Building the Kantorovich potential of three electrons on 10 sites of a simple cubic lattice

A finite lattice model has three electrons, at most one per site. The sites are A (1,0,0), B (0,1,0), C (1,0,1), D (0,1,1), E (1,1,1), F (1,2,1), G (1,3,1), H (1,1,2), J (2,1,2), K (1,2,2). The Coulomb pair energy 60/r is rounded to w = 60, 42, 35, 30, 27, 24, 21, 20, 19 at squared distances r² = 1, 2, 3, 4, 5, 6, 8, 9, 10. The mean occupations are ρ = A 0.2, B 0.4, C 0.2, D 0.9, E 0.3, F 0.2, G 0.2, H 0.2, J 0.2, K 0.2. A plan is a mixture of configurations (lists of occupied sites) with these means, and V is the least mean repulsion of any plan. No quantum state with these occupations has less.

The pair energies are
   B  C  D  E  F  G  H  J  K
A 42 60 35 42 27 19 27 24 21
B    35 60 42 35 24 27 21 24
C       42 60 30 20 42 35 27
D          60 42 27 42 27 35
E             60 30 60 42 42
F                60 42 35 60
G                   27 24 42
H                      60 60
J                         42

Given any potential u on the sites, call a configuration's repulsion minus its sum of u its net energy. If c is the lowest of the 120 net energies, averaging gives V ≥ c + Σ u_i ρ_i. Start from u = 0. The lowest configuration is AGJ, so V ≥ c = 19 + 24 + 24 = 67.

If every lowest configuration has at most k electrons in a set S, but ρ(S) > k, raising u on S by δ gains δ(ρ(S) − k), until a fuller configuration ties. Each step scans many sets for an S with a large gain. It lists the configurations that are lowest, then one that ties with them soonest and its present net energy.
1. S = CDEF has ρ = 1.6 but gets none from AGJ. CDG has 2 there, at 89, so δ = 22/2 = 11. Now u = (0, 0, 11, 11, 11, 11, 0, 0, 0, 0), c = 67, V ≥ 84.6.
2. S = BDEFH has ρ = 2 but gets at most 1 from AGJ, CDG, DGJ. BCF has 2 there, at 100 − 11 − 11 = 78, so δ = 11. Now u = (0, 11, 11, 22, 22, 22, 0, 11, 0, 0), c = 56, V ≥ 95.6.
3. S = BD has ρ = 1.3 but gets 1 from BCF, BGH, CDG, DGJ. BDJ has 2 there, at 108 − 11 − 22 = 75, so δ = 19. Now u = (0, 30, 11, 41, 22, 22, 0, 11, 0, 0), c = 37, V ≥ 101.3.
4. S = DEK has ρ = 1.4 but gets at most 1 from BCF, BDJ, BGH, CDG, DGJ. BDK has 2 there, at 119 − 30 − 41 = 48, so δ = 11. Now u = (0, 30, 11, 52, 33, 22, 0, 11, 0, 11), c = 26, V ≥ 105.7.
5. S = EH has ρ = 0.5 but gets none from BDJ, BDK, CDG, DGJ. DEG has 1 there, at 117 − 52 − 33 = 32, so δ = 6. Now u = (0, 30, 11, 52, 39, 22, 0, 17, 0, 11), c = 26, V ≥ 108.7.
6. S = ABCDEFH has ρ = 2.4 but gets at most 2 from BDJ, BDK, CDG, DEG, DGJ. CDF has 3 there, at 114 − 11 − 52 − 22 = 29, so δ = 3. Now u = (3, 33, 14, 55, 42, 25, 0, 20, 0, 11), c = 20, V ≥ 109.9.
7. S = ACEHJ has ρ = 1.1 but gets at most 1 from BDJ, BDK, CDF, CDG, DEG. ADH has 2 there, at 104 − 3 − 55 − 20 = 26, so δ = 6. Now u = (9, 33, 20, 55, 48, 25, 0, 26, 6, 11), c = 14, V ≥ 110.5.
8. S = K has ρ = 0.2 but gets none from ADH, BDJ, CDF, CDG, DEG. ADK has 1 there, at 91 − 9 − 55 − 11 = 16, so δ = 2. Now u = (9, 33, 20, 55, 48, 25, 0, 26, 6, 13), c = 14, V ≥ 110.9.
9. S = BDFGHK has ρ = 2.1 but gets 2 from ADH, ADK, BDJ, BEK, CDF, CDG, DEG. BDH has 3 there, at 129 − 33 − 55 − 26 = 15, so δ = 1. Now u = (9, 34, 20, 56, 48, 26, 1, 27, 6, 14), c = 12, V ≥ 111.

The lowest configurations can now be mixed into ρ, and such a plan attains the bound:
probability | configuration | repulsion | sum of u
0.2 | BDJ | 60 + 21 + 27 = 108 | 96
0.2 | CDF | 42 + 30 + 42 = 114 | 102
0.2 | DEG | 60 + 27 + 30 = 117 | 105
0.1 | ADH | 35 + 27 + 42 = 104 | 92
0.1 | ADK | 35 + 21 + 35 = 91 | 79
0.1 | BDH | 60 + 27 + 42 = 129 | 117
0.1 | BEK | 42 + 24 + 42 = 108 | 96
Hence V = 0.2·108 + 0.2·114 + 0.2·117 + 0.1·104 + 0.1·91 + 0.1·129 + 0.1·108 = 111, which is 45 below the mean field, Σ_{i<j} w_ij ρ_i ρ_j = 156. Relative to that 45, the gap was 98% initially, 34% after step 2, 5.1% after step 5, 1.1% after step 7 and 0.22% after step 8.